Testing 17 moments of five fermion modes

The c are fermion operators, and n = c†c. Does any state have these means?
  (a) ⟨n₁⟩ = 0.14, ⟨n₂⟩ = 0.22, ⟨n₃⟩ = 0.66, ⟨n₄⟩ = 0.54, ⟨n₁n₃⟩ = 0.02, ⟨n₁n₄⟩ = 0.02, ⟨n₁n₅⟩ = 0.08, ⟨n₂n₄⟩ = 0.18, ⟨n₂n₅⟩ = 0.02, ⟨n₃n₄⟩ = 0.32, ⟨n₃n₅⟩ = 0.32, ⟨n₄n₅⟩ = 0.02, ⟨c†₁c₃⟩ = −0.08, ⟨n₃c†₂c₄⟩ = 0, ⟨n₅c†₁c₃⟩ = −0.16, ⟨c†₁c†₃c₅c₄⟩ = −0.02, ⟨c†₁c†₄c₃c₂⟩ = 0
  (b) ⟨n₁⟩ = 0.36, ⟨n₂⟩ = 0.38, ⟨n₃⟩ = 0.52, ⟨n₄⟩ = 0.44, ⟨n₁n₃⟩ = 0, ⟨n₁n₄⟩ = 0.32, ⟨n₁n₅⟩ = 0.02, ⟨n₂n₄⟩ = 0.02, ⟨n₂n₅⟩ = 0.02, ⟨n₃n₄⟩ = 0.02, ⟨n₃n₅⟩ = 0.18, ⟨n₄n₅⟩ = 0.08, ⟨c†₁c₃⟩ = −0.1, ⟨n₃c†₂c₄⟩ = 0.08, ⟨n₅c†₁c₃⟩ = 0.06, ⟨c†₁c†₃c₅c₄⟩ = 0, ⟨c†₁c†₄c₃c₂⟩ = 0.32
  (c) ⟨n₁⟩ = 0.5, ⟨n₂⟩ = 0.5, ⟨n₃⟩ = 0.9, ⟨n₄⟩ = 0.2, ⟨n₁n₃⟩ = 0.4, ⟨n₁n₄⟩ = 0.1, ⟨n₁n₅⟩ = 0.4, ⟨n₂n₄⟩ = 0.1, ⟨n₂n₅⟩ = 0.4, ⟨n₃n₄⟩ = 0.1, ⟨n₃n₅⟩ = 0.9, ⟨n₄n₅⟩ = 0.1, ⟨c†₁c₃⟩ = 0, ⟨n₃c†₂c₄⟩ = 0.2, ⟨n₅c†₁c₃⟩ = 0, ⟨c†₁c†₃c₅c₄⟩ = 0, ⟨c†₁c†₄c₃c₂⟩ = 0
  (d) ⟨n₁⟩ = 0.3, ⟨n₂⟩ = 0.7, ⟨n₃⟩ = 0.7, ⟨n₄⟩ = 0.8, ⟨n₁n₃⟩ = 0.2, ⟨n₁n₄⟩ = 0.1, ⟨n₁n₅⟩ = 0.25, ⟨n₂n₄⟩ = 0.7, ⟨n₂n₅⟩ = 0.2, ⟨n₃n₄⟩ = 0.3, ⟨n₃n₅⟩ = 0.25, ⟨n₄n₅⟩ = 0.3, ⟨c†₁c₃⟩ = −0.1, ⟨n₃c†₂c₄⟩ = 0, ⟨n₅c†₁c₃⟩ = 0.05, ⟨c†₁c†₃c₅c₄⟩ = 0, ⟨c†₁c†₄c₃c₂⟩ = 0.1

(a) For A = x₁·c†₁c₅c₃ + x₂·c†₂c₅c₄ + x₃·n₃c₅ + x₄·c†₄c₃c₁ with real x, every state has ⟨A†A + AA†⟩ = xᵀMx ≥ 0 (the T2 condition). Here Mᵢⱼ is the real part of ⟨Oᵢ†Oⱼ + OⱼOᵢ†⟩, for the operators O in A. The given means are real, so the adjoint of each operator has the same mean:
  M₁₁ = ⟨n₁⟩ − ⟨n₁n₃⟩ − ⟨n₁n₅⟩ + ⟨n₃n₅⟩; M₁₂ = −⟨c†₁c†₄c₃c₂⟩; M₁₃ = −⟨c†₁c₃⟩ + ⟨n₅c†₁c₃⟩; M₁₄ = 0
  M₂₂ = ⟨n₂⟩ − ⟨n₂n₄⟩ − ⟨n₂n₅⟩ + ⟨n₄n₅⟩; M₂₃ = −⟨n₃c†₂c₄⟩; M₂₄ = 0
  M₃₃ = ⟨n₃⟩; M₃₄ = ⟨c†₁c†₃c₅c₄⟩
  M₄₄ = ⟨n₄⟩ + ⟨n₁n₃⟩ − ⟨n₁n₄⟩ − ⟨n₃n₄⟩
With the given numbers, M = [[0.36, 0, −0.08, 0], [0, 0.04, 0, 0], [−0.08, 0, 0.66, −0.02], [0, 0, −0.02, 0.22]]. No principal 2 × 2 minor is negative. Completing squares,
  50xᵀMx = 2x₂² + (2/9)(9x₁ − 2x₃)² + (1/11)(−x₃ + 11x₄)² + (3170/99)x₃².

No square has a negative coefficient, which proves nothing by itself. But the means are those of |11000⟩ + |10100⟩ + |10010⟩ − 2|10001⟩ + 3|01010⟩ − |01001⟩ + 4|00110⟩ + 4|00101⟩ − |00011⟩ (created in the order of the modes), of squared norm 50.

(b) With the given numbers, M = [[0.52, −0.32, 0.16, 0], [−0.32, 0.42, −0.08, 0], [0.16, −0.08, 0.52, 0], [0, 0, 0, 0.1]]. Completing squares,
  50xᵀMx = 5x₄² + (2/13)(13x₁ − 8x₂ + 4x₃)² + (2/221)(2x₂ + 51x₃)² + (189/17)x₂².

The means pass, and are those of |11000⟩ + 4|10010⟩ + |10001⟩ + 4|01100⟩ + |01010⟩ + |01001⟩ − |00110⟩ + 3|00101⟩ − 2|00011⟩, of squared norm 50.

(c) With the given numbers, M = [[0.6, 0, 0, 0], [0, 0.1, −0.2, 0], [0, −0.2, 0.9, 0], [0, 0, 0, 0.4]]. Completing squares,
  10xᵀMx = 6x₁² + 4x₄² + (x₂ − 2x₃)² + 5x₃².

The means pass, and are those of |11010⟩ − 2|10101⟩ − 2|01101⟩ + |00111⟩, of squared norm 10.

(d) With the given numbers, M = [[0.1, −0.1, 0.15, 0], [−0.1, 0.1, 0, 0], [0.15, 0, 0.7, 0], [0, 0, 0, 0.6]]. Completing squares,
  20xᵀMx = 12x₄² + 2(−x₁ + x₂)² + (1/14)(3x₁ + 14x₃)² − (9/14)x₁².

The squared forms are independent, so a negative coefficient makes xᵀMx negative for some x, and no state has these means. For example, A = −n₃c₅ + 3c†₁c₅c₃ + 3c†₂c₅c₄ demands 9⟨n₁⟩ + 9⟨n₂⟩ + ⟨n₃⟩ + 6⟨c†₁c₃⟩ − 9⟨n₁n₃⟩ − 9⟨n₁n₅⟩ − 9⟨n₂n₄⟩ − 9⟨n₂n₅⟩ + 9⟨n₃n₅⟩ + 9⟨n₄n₅⟩ + 6⟨n₃c†₂c₄⟩ − 6⟨n₅c†₁c₃⟩ − 18⟨c†₁c†₄c₃c₂⟩ ≥ 0, but 9·0.3 + 9·0.7 + 0.7 + 6·(−0.1) − 9·0.2 − 9·0.25 − 9·0.7 − 9·0.2 + 9·0.25 + 9·0.3 − 6·0.05 − 18·0.1 = −0.2.